Weighted clusters for the spin-1/2 XXZ model on the pendant-spin maple-leaf lattice, J = (−1, 0.2, 1, 1), Δ = 0.5

Spins 1/2 sit on the infinite maple-leaf lattice with one extra site hanging from every site. Its 2D cell has twelve sites (A1 to A6, B1 to B6), and A6(0,−1) is A6 shifted by (0,−1) cells. Each cell's 21 bonds form four symmetry classes:
class 1, J₁ = −1: A1–A2, A1–A5, A2–A5, A3–A4, A3–A6, A4–A6 (making triangles)
class 2, J₂ = 0.2: A1–A6(0,−1), A2–A3, A4–A5(−1,0) (making dimers)
class 3, J₃ = 1: A1–A3(0,−1), A1–A4(1,0), A2–A4, A2–A6(0,−1), A3–A5, A5–A6(1,0) (making hexagons)
class 4, J₄ = 1: A1–B1, A2–B4, A3–B5, A4–B3, A5–B6, A6–B2 (to the pendant sites, making dimers)
H = Σ J (SˣᵢSˣⱼ + SʸᵢSʸⱼ + Δ SᶻᵢSᶻⱼ) counts each bond once, with Δ = 0.5 and ħ = 1. Bound the ground-state energy per site, e.

Bounds are rounded outwards (lower ones down, upper ones up), and a tiny safety margin can shift even round values. Gaps and percentages come from the printed numbers.

Let t₁, t₂, t₃, t₄ be the means of ⟨SˣSˣ + SʸSʸ⟩ over each class and z₁, z₂, z₃, z₄ those of ⟨SᶻSᶻ⟩ over each class. Then e = −0.5 t₁ + 0.05 t₂ + 0.5 t₃ + 0.5 t₄ − 0.25 z₁ + 0.025 z₂ + 0.25 z₃ + 0.25 z₄. One bond splits by its total Sᶻ, with levels −0.375, 0.625, −0.125 in class 1; −0.125, 0.075, 0.025 in class 2; −0.625, 0.375, 0.125 in classes 3 and 4. Term by term, e ≥ −(1/2) × 0.375 − (1/4) × 0.125 − 0.625 > −0.8438.

Any state bounds e from above. These repeat a unit along the given cell vectors, perhaps with commuting or disjoint gates on top, so that interval arithmetic can evaluate them on the infinite lattice.
optimized unit | repeated by | e ≤
twelve unentangled spins | (1,0) (0,1) | −0.3875 + 10⁻⁶
twelve spins with 21 commuting gates exp(−iθSᶻSᶻ), one a bond, in local axes | (1,0) (0,1) | −0.4385
one 12-site cluster | (1,0) (0,1) | −0.4374
two 12-site clusters joined by four 4-site gates | (1,2) (1,0) | −0.4407

For Anderson's cluster bound, spread one cell's total couplings, −6 for t₁, 0.6 for t₂, 6 for t₃, 6 for t₄, −3 for z₁, 0.3 for z₂, 3 for z₃ and 3 for z₄, over the matching terms in a cluster, to make an operator W. Averaged over its symmetry copies, ⟨W⟩ = 12e in the ground state, so e ≥ λ/12 for its lowest eigenvalue λ. The weights can be tuned, and other terms added with weights that cancel over equivalent places, since neither changes that average. These are six of 50 clusters tried with tuned weights, each the best trade-off of bound and simplicity in its size range, except III, picked as a weaker contrast:
I, A1 with five of its six neighbours: A1, A4(1,0), A5, A2, A3(0,−1), B1
II, A1 with its six neighbours and one further site: A1, A4(1,0), A5, A2, A6(0,−1), A3(0,−1), B1, B5(0,−1)
III, a class-1 triangle with six of its nine neighbours: A1, A2, A5, A3, A4(1,0), A6(0,−1), B1, B4, B6
IV, a class-3 bond with eight of its nine neighbours: A1, A3(0,−1), A6(0,−1), A2, A5, A4(1,0), A4(0,−1), B1, B5(0,−1), A5(0,−1)
V, a class-1 triangle with its nine neighbours: A1, A2, A5, A3, A4(1,0), A6(0,−1), A4, A3(0,−1), A6(1,0), B1, B4, B6
VI, a class-3 bond with its nine neighbours and three further sites: A1, A3(0,−1), A6(0,−1), A2, A5, A4(1,0), A4(0,−1), A2(0,−1), A5(0,−1), B1, B5(0,−1), A5(−1,−1), A1(0,−1), A6(1,0)

The table has certified lower bounds on e, with the number of free weights in brackets. The gap is from a row's best bound to the best trial state's energy, relative to that energy's magnitude, 0.4407.
cluster | sites | bonds by class | equal weights | tuned weights | added pair terms | added four-site terms | gap | seconds
I | 6 | 3+1+2+1 | −0.5182 | −0.5082 (6) | none free | none free | 15% | 0.2
II | 8 | 4+2+3+2 | −0.5350 | −0.4826 (14) | −0.4809 (20) | not run | 9.1% | 0.6
III | 9 | 3+3+3+3 | −0.4967 | none free | none free | none free | 13% | 0.1
IV | 10 | 6+2+4+2 | −0.5140 | −0.4749 (20) | −0.4696 (40) | not run | 6.6% | 2
V | 12 | 6+3+6+3 | −0.4924 | −0.4660 (4) | none free | not run | 5.7% | 1
VI | 14 | 10+4+7+2 | −0.5466 | −0.4696 (38) | not run | not run | 6.6% | 37
On V, tuned weights close 51% of the gap from −0.4924 and added pair terms none. The 8 sites of II beat the 9 of III by 0.0158.

Number the sites of V from 1 to 12. Each row's terms share its weight evenly.
for | terms | equal weight | mean in a ground state of that W | tuned weight
t₁ | 1–2, 1–3, 2–3 | −3 | 0.164 | −7.36
t₁ | 4–7, 5–9, 6–8 | −3 | 0.357 | 1.36
t₂ | 1–6, 2–4, 3–5 | 0.6 | −0.209 | 0.6
t₃ | 1–5, 2–6, 3–4 | 3 | −0.237 | 2.87
t₃ | 1–8, 2–7, 3–9 | 3 | −0.242 | 3.13
t₄ | 1–10, 2–11, 3–12 | 6 | −0.396 | 6
z₁ | 1–2, 1–3, 2–3 | −1.5 | −0.002 | −3.85
z₁ | 4–7, 5–9, 6–8 | −1.5 | −0.113 | 0.85
z₂ | 1–6, 2–4, 3–5 | 0.3 | −0.003 | 0.3
z₃ | 1–5, 2–6, 3–4 | 1.5 | −0.042 | 1.55
z₃ | 1–8, 2–7, 3–9 | 1.5 | −0.042 | 1.45
z₄ | 1–10, 2–11, 3–12 | 3 | −0.150 | 3
Equal weights let t₁ be 0.164 on 1–2 but 0.357 on the equivalent 4–7. Tuning gives these two terms the weights −2.5 and 0.45, and both means become 0.221 in a mixture of the tuned W's lowest states. For total Sᶻ = 0, 1, 2, 3, 4, W's lowest levels are −5.5941, −5.5443, −5.3952, −5.0963, −3.9941, and no other sector goes below the least of them. With these rounded weights, interval Cholesky factorization proves W ≥ −5.5941, so e ≥ −0.4662. The table's −0.4660 comes from a separate certificate, with the weights tuned to seven decimals.

The best lower bound is the table's entry for V with tuned weights, whose certificate isn't printed. So −0.4660 ≤ e ≤ −0.4407, which is 0.0532 to 0.0785 below the unentangled state's −0.3875. Quantum Monte Carlo on 768 sites at temperature 1/40 gives an uncertified −0.4456 ± 0.0001, 81% of the way from the lower bound to the upper.
uncertified mean | optimum of cluster V | best trial state | difference × coefficient in e
t₁ | 0.2208 | 0.2195 | 0.0007
t₂ | −0.2210 | −0.2025 | 0.0009
t₃ | −0.2712 | −0.2501 | 0.0106
t₄ | −0.3522 | −0.3338 | 0.0092
z₁ | −0.0125 | −0.0143 | 0.0005
z₂ | −0.0110 | 0.0013 | 0.0003
z₃ | −0.0385 | −0.0393 | −0.0002
z₄ | −0.1040 | −0.0906 | 0.0034
The last column adds up to 0.0254, which differs from cluster V's gap of 0.0253 owing to rounding.

Retuning cluster V, without added terms, at other values of Δ gives these bounds, beside some of its uncertified means:
Δ | e ≥ | z₁ | z₂ | z₃ | z₄
−0.1 | −0.4376 | −0.04 | −0.01 | −0.03 | −0.07
0.1 | −0.4447 | −0.03 | −0.01 | −0.03 | −0.08
0.3 | −0.4542 | −0.02 | −0.01 | −0.04 | −0.09
0.7 | −0.4804 | −0.003 | −0.01 | −0.04 | −0.12
0.9 | −0.4975 | 0.01 | −0.01 | −0.05 | −0.13
1.3 | −0.5850 | 0.17 | −0.17 | −0.19 | −0.23
Used as a trial state at another Δ, the original ground state has energy e + (−0.5 z₁ + 0.05 z₂ + 0.5 z₃ + 0.5 z₄)(Δ − 0.5), which can't be below that row's bound. Since e ≤ −0.4407, Δ = 0.9 gives −0.5 z₁ + 0.05 z₂ + 0.5 z₃ + 0.5 z₄ ≥ (−0.4975 + 0.4407)/0.4 ≥ −0.142 and Δ = −0.1 gives −0.5 z₁ + 0.05 z₂ + 0.5 z₃ + 0.5 z₄ ≤ (−0.4376 + 0.4407)/(−0.6) ≤ −0.005.